⁵⁹Cu in the p3/2–f5/2–p1/2–g9/2 shell model with a Gaussian force, spin 5/2

⁵⁹Cu is modelled as one proton and two neutrons outside an inert ⁵⁶Ni core, in the finite basis of the orbits 1p3/2, 0f5/2, 1p1/2 and 0g9/2 at ε = 0, 0.8, 1.1 and 3.5 MeV. They interact only through the force v exp(−r₁₂²/(0.6 b)²), for oscillator orbitals of length b, with v = −72, −48, 0 and 0 MeV in triplet-even, singlet-even, triplet-odd and singlet-odd states. Bound E, the lowest of the 80 levels with spin I = 5/2 and either parity.

Bounds are rounded outwards (lower ones down, upper ones up). Gaps come from the printed numbers, and each set of other percentages is rounded to sum to 100%, counting any unlisted rest.

Some diagonal elements of the interaction V, in MeV:
p3/2–p3/2, J = 0…3: −1.04, −0.96, −0.28, −1.24
p3/2–f5/2, J = 1…4: −1.51, −0.65, −0.39, −0.68 (T = 0) and 0, −0.10, −0.02, −0.36 (T = 1)
f5/2–f5/2, J = 0…5: −1.05, −0.95, −0.29, −0.61, −0.13, −1.19
Between J = 0 pairs in p3/2, f5/2, p1/2, g9/2, V ≈ [−1.04, −0.45, −0.74, −0.57; −0.45, −1.05, −0.32, −1.05; −0.74, −0.32, −0.52, −0.41; −0.57, −1.05, −0.41, −1.23].

Average over all determinants of protons (p3/2)¹, neutrons (p3/2)². Pair counts times means of the unrounded V, isospin 0 then 1, are 1.25·(−1.154) + 1.75·(−0.403) for p3/2–p3/2. With Σε = 0, this centroid, taken without regard to spin, is −2.15.

H is the sum over 3 pairs of V + (ε₁ + ε₂)/2, whose lowest eigenvalues, with their (J, T), are at least −2.325 (1⁺, 0), −1.831 (0⁺, 1), −1.530 (1⁺, 0) and −1.280 (3⁺, 0). So E ≥ 3·(−2.325) ≥ −6.98.

Minimizing ⟨H⟩ over two-body density matrices that obey necessary conditions gives a lower bound. Coupled to good angular momentum, the matrix has 133 entries, with ⟨I²⟩ = 35/4 (which fixes the spin only on average) and ⟨T²⟩ ≥ 3/4. D, Q and G require ⟨O†O⟩ ≥ 0 for O = aa, a†a† and a†a, and T1 and T2 require ⟨O†O + OO†⟩ ≥ 0 for a†a†a† and a†a†a, in blocks labelled by the rank, parity and isospin of O. Where a row's optimum clearly violates a block not yet imposed, one is named.
conditions | blocks, largest size | E ≥ | gap | violated eigenvalue | time
D | 26, 6 | −4.86 | 64% | G(1⁺, 0): −0.19 | 60 ms
DQ | 52, 6 | −4.86 | 64% | G(1⁺, 0): −0.19 | 0.1 s
DG | 58, 9 | −4.39 | 49% | T2(3/2⁻, 1/2): −0.045 | 0.2 s
DQG | 84, 9 | −4.39 | 49% | T2(3/2⁻, 1/2): −0.045 | 0.2 s
+T1 | 130, 34 | −4.39 | 49% | T2(3/2⁻, 1/2): −0.045 | 0.9 s
+T2 | 181, 102 | −4.27 | 45% | – | 10 s
From above, diagonalization in the better parity sector (211 states, 30 ms) gives −2.90. So −4.27 ≤ E ≤ −2.90 MeV, with the lower bound from the +T2 row, whose own certificate isn't printed. Gaps to that upper bound are shares of 3.07 MeV, the depth of V's lowest eigenvalue.

In the trial state, the DQG certificate's squares make up its gap of 1.49 MeV (D 62%, G 38%). Of its 32 G blocks, these matter most. Listed, from unrounded values, are the lowest eigenvalue at the DQ optimum, the MeV lost if the block is dropped, its squares' value in the trial state, and the main transitions in its leading square.
block | eigenvalue | loss | value | transitions
(1⁺, 0) | −0.19 | 0.35 | 0.35 | 34% p1/2→p1/2, 33% p1/2→p3/2, 21% p3/2→p3/2
(2⁺, 0) | −0.02 | 0.017 | 0.21 | 61% f5/2→p1/2, 24% p1/2→f5/2, 12% f5/2→p3/2

The orbits' occupations (uncertified), and the number of pairs in the fullest J = 0 isotriplet:
optimum | p3/2 | f5/2 | p1/2 | g9/2 | pairs
DQ | 1.81 | 0.32 | 0.52 | 0.36 | 1.50
DQG | 1.97 | 0.45 | 0.39 | 0.19 | 1.14
+T1 | 1.97 | 0.45 | 0.39 | 0.19 | 1.14
+T2 | 2.07 | 0.35 | 0.42 | 0.16 | 0.99
diagonalization | 1.62 | 1.05 | 0.29 | 0.04 | 0.41

The lowest level of each of these spins, with the same H, has these two lower bounds and upper bound:
I | DQG | +T2 | E ≤
1/2 | −4.83 | −4.68 | −3.97
3/2 | −4.71 | −4.57 | −4.22
5/2 | −4.39 | −4.27 | −2.90
7/2 | −3.92 | −3.81 | −2.70
9/2 | −3.31 | −3.21 | −1.40
11/2 | −2.56 | −2.46 | −1.36
13/2 | −1.66 | −1.57 | −0.52
These figures can't order I = 1/2 or 5/2 against I = 3/2. Above the I = 3/2 level, I = 7/2 lies at 0.41 to 1.87, I = 9/2 lies at 1.01 to 3.17 and I = 11/2 lies at 1.76 to 3.21 MeV, and I = 13/2 lies above it too. A mixture of the I = 3/2 and 13/2 trial states has the same ⟨I²⟩ as I = 5/2 and an energy of at most −3.80, so no further positivity condition could lift that spin's bound above that energy.